Young-diagram inequalities for an SU(3) strip with three sites, two triangles and two squares per cell

For each n ∈ ℤ, the sites aₙ, bₙ and cₙ have three states (colours), P swaps two sites, and

H = Σₙ [2 [P(aₙ, bₙ) + P(aₙ, cₙ) + P(cₙ, bₙ₊₁) + P(bₙ, aₙ₊₁)] + P(aₙ, aₙ₊₁) + P(bₙ, bₙ₊₁)].

Bound the ground-state energy per cell, e, in exact rationals.

Bounds and percentage ranges are rounded outwards (lower ends down, upper ends up), but values after ≈ are rounded to the nearest. The gap and percentages come from the printed bounds.

Averaged over n, let x = ⟨P(aₙ, bₙ)⟩, y = ⟨P(aₙ, cₙ) + P(cₙ, bₙ₊₁)⟩/2, z = ⟨P(aₙ, aₙ₊₁) + P(bₙ, bₙ₊₁)⟩/2 and u = ⟨P(bₙ, aₙ₊₁)⟩, so that e = 2x + 4y + 2z + 2u. A block here is two groups of sites, with one coupling inside each and one between them. The sum P(A) of all swaps in a group equals Σ(column − row) over the boxes of its Young diagram, which has at most three rows and is written by row lengths. The swaps across are P(A; B) = P(A ∪ B) − P(A) − P(B), and α⊗β → γ gives the diagrams of A, B and A ∪ B. A block's lowest level, averaged over its images under the lattice's symmetries, is a linear inequality on the means, and a linear program combines these.

Single bonds give x ≥ −1, y ≥ −1, z ≥ −1 and u ≥ −1, so e ≥ −2 − 4 − 2 − 2 = −10. Such blocks of three gain nothing in x, y, z and u alone.

Blocks of four sites:
- P(a₁, b₂; b₁, c₁) is least for [11]⊗[2] → [211], at −2 + 1 − 1 = −2, tied with [2]⊗[11] → [211] and [2]⊗[2] → [22], so x + 2y + z ≥ −2 (the last optimum had −4).
Then e = 2(x + 2y + z) + 2u ≥ −4 − 2 = −6. An optimal point is x = 0, y = −1, z = 0, u = −1. Such blocks of five or six gain nothing in x, y, z and u alone.

Bring in the uncoupled p = ⟨P(bₙ, cₙ₊₁) + P(cₙ, aₙ₊₂)⟩/2, which must cancel in the end:
- P(a₁, b₁, b₂, c₂; a₂) is least for [22]⊗[1] → [221], at −2 − 0 = −2, tied with [31]⊗[1] → [311], so x + y + z + u ≥ −2.
- P(c₁, a₂, b₃, c₃; b₂, a₃) + P(b₂, a₃) is least for [22]⊗[2] → [222], at (−3 − 0 − 1) + 1 = −3, tied with [4]⊗[11] → [411], so 2x + 2y + 2z + u + 2p ≥ −3.
- 2P(b₁, c₂; a₂) − P(b₁, c₂) is least for [11]⊗[1] → [111], at 2(−3 + 1) − (−1) = −3, tied with [2]⊗[1] → [21], so 2y + 2u − p ≥ −3.
Then e = (6/7)(x + 2y + z) + (4/7)(x + y + z + u) + (2/7)(2x + 2y + 2z + u + 2p) + (4/7)(2y + 2u − p) ≥ −12/7 − 8/7 − 6/7 − 12/7 = −38/7 ≈ −5.4286. An optimal point is x = −4/7, y = −5/7, z = 0, u = −5/7, p = 1/7.

Bring in the uncoupled q = ⟨P(bₙ, cₙ) + P(cₙ, aₙ₊₁)⟩/2 and r = ⟨P(aₙ, bₙ₊₁)⟩, which must cancel in the end:
- P(a₁, b₁, b₂, c₂, a₃; a₂) is least for [32]⊗[1] → [321], at 0 − 2 = −2, tied with [41]⊗[1] → [411], so x + y + 2z + u ≥ −2.
- 3P(b₁, b₂, c₂; a₂) − P(b₁, b₂, c₂) is least for [21]⊗[1] → [211], at 3(−2 − 0) − 0 = −6, tied with [3]⊗[1] → [31], so 3x + 3y − z + 3u − p − q ≥ −6.
- 3P(b₁, c₁, a₂; a₁, b₂) + P(b₁, c₁, a₂) + 3P(a₁, b₂) is least for [21]⊗[11] → [221], at 3(−2 − 0 + 1) + 0 + 3×(−1) = −6, tied with [21]⊗[2] → [221] and [3]⊗[11] → [311], so 6x + 6y + 6z + u + 2q + 3r ≥ −6.
- 2P(a₁, b₂; c₁) − P(a₁, b₂) is least for [11]⊗[1] → [111], at 2(−3 + 1) − (−1) = −3, tied with [2]⊗[1] → [21], so 4y − r ≥ −3.
- −2P(b₁, a₂; c₁) + P(b₁, a₂) is least for [11]⊗[1] → [21], at −2(0 + 1) + (−1) = −3, tied with [2]⊗[1] → [3], so u − 4q ≥ −3.
Then e = (1/2)(x + y + 2z + u) + (1/4)(2x + 2y + 2z + u + 2p) + (1/8)(3x + 3y − z + 3u − p − q) + (5/48)(6x + 6y + 6z + u + 2q + 3r) + (3/8)(2y + 2u − p) + (5/16)(4y − r) + (1/48)(u − 4q) ≥ −1 − 3/4 − 3/4 − 5/8 − 9/8 − 15/16 − 1/16 = −21/4 = −5.25. An optimal point is x = −25/72, y = −17/24, z = −1/12, u = −7/9, p = 1/36, q = 5/9, r = 1/6.

All two-group blocks of up to six among seven consecutive sites (ordered a₁, b₁, c₁, a₂, …), with 12 unknowns, give e ≥ −5.1678 from 11 inequalities, a separate certificate that is not printed. The uncoupled p, q and r were picked with hindsight, by trying subsets of the means in this program's certificate.

From above, take products of antisymmetrized blocks. A swap is −1 inside one, and between blocks its mean is the chance of equal colours. Periods of 1, 2, 3 and 4 cells were searched.
- Single sites, repeated every three cells: give colour 1 to a₁, b₂, c₂, c₃, colour 2 to b₁, c₁, a₃ and colour 3 to a₂, b₃. Then x = 0, y = 0, z = 0 and u = 0, so e ≤ 0.
- Pairs, repeated every two cells: antisymmetrize a₁b₁ in colours {1, 2}, c₁b₂ in colours {1, 3} and a₂c₂ in colours {2, 3}. Then x = (−1 + 1/4)/2 = −3/8, y = (2×1/4 − 2×1)/4 = −3/8, z = 1/4 and u = 1/4, so e ≤ −5/4 = −1.25.
- Up to three sites, repeated every cell: antisymmetrize a₁b₁c₁ in a singlet. Then x = −1, y = (−1 + 1/3)/2 = −1/3, z = 1/3 and u = 1/3, so e ≤ −2.

Numerically, weighted clusters of 9 sites certify e ≥ −4.179 (1 s for the best cluster tried), and a matrix-product state of bond dimension 32 certifies e ≤ −3.671 (5 s). The gap between the rational bounds −5.1678 (from all two-group blocks) and −2 is 3.17, about 45% of the best upper bound's depth below the infinite-temperature energy of 10/3. By the numerical bounds, the rational lower bound's own error is 31 to 48% of that gap.

The matrix-product state has x = −0.48365, y = −0.49665, z = 0.11593, u = −0.47496, p = 0.27027, q = 0.35491 and r = 0.51014 (uncertified). Its excess over −21/4, which includes its own error, is the sum of each inequality's slack times its multiplier:

inequality | slack | multiplier | product
x + y + 2z + u ≥ −2 | 0.77660 | 1/2 | 0.3883
2x + 2y + 2z + u + 2p ≥ −3 | 1.33684 | 1/4 | 0.3342
3x + 3y − z + 3u − p − q ≥ −6 | 0.89311 | 1/8 | 0.1116
6x + 6y + 6z + u + 2q + 3r ≥ −6 | 2.57906 | 5/48 | 0.2687
2y + 2u − p ≥ −3 | 0.78651 | 3/8 | 0.2949
4y − r ≥ −3 | 0.50326 | 5/16 | 0.1573
u − 4q ≥ −3 | 1.10540 | 1/48 | 0.0230

These products, from the rounded means, add up to 1.5780.

With coupling J on the x, y and u bonds, e = Jx + 2Jy + 2z + Ju. Keep to coupled pairs. Other blocks then matter too:
- P(a₁, c₂, a₃; a₂) is least for [21]⊗[1] → [211], at −2 − 0 = −2, so y + 2z ≥ −2.
- P(a₁, b₂; b₁, a₂) is least for [11]⊗[2] → [211], at −2 + 1 − 1 = −2, tied with [2]⊗[11] → [211] and [2]⊗[2] → [22], so x + z ≥ −1.
- P(b₁, a₃; a₂, b₂) is least for [11]⊗[2] → [211], at −2 + 1 − 1 = −2, tied with [2]⊗[11] → [211] and [2]⊗[2] → [22], so z + u ≥ −1.
- P(a₁, b₁, c₂, a₃; a₂) is least for [22]⊗[1] → [221], at −2 − 0 = −2, tied with [31]⊗[1] → [311], so y + 2z + u ≥ −2.
- P(b₁, b₂, c₂; a₂) is least for [21]⊗[1] → [211], at −2 − 0 = −2, so x + y + u ≥ −2.

J | optimal x, y, z, u | e ≥
0 to 1/2 | 0, 0, −1, 0 | −2
1/2 to 4/5 | 0, −2/3, −2/3, 0 | −4/3 − (4/3)J
4/5 to 4 | 0, −1, 0, −1 | −3J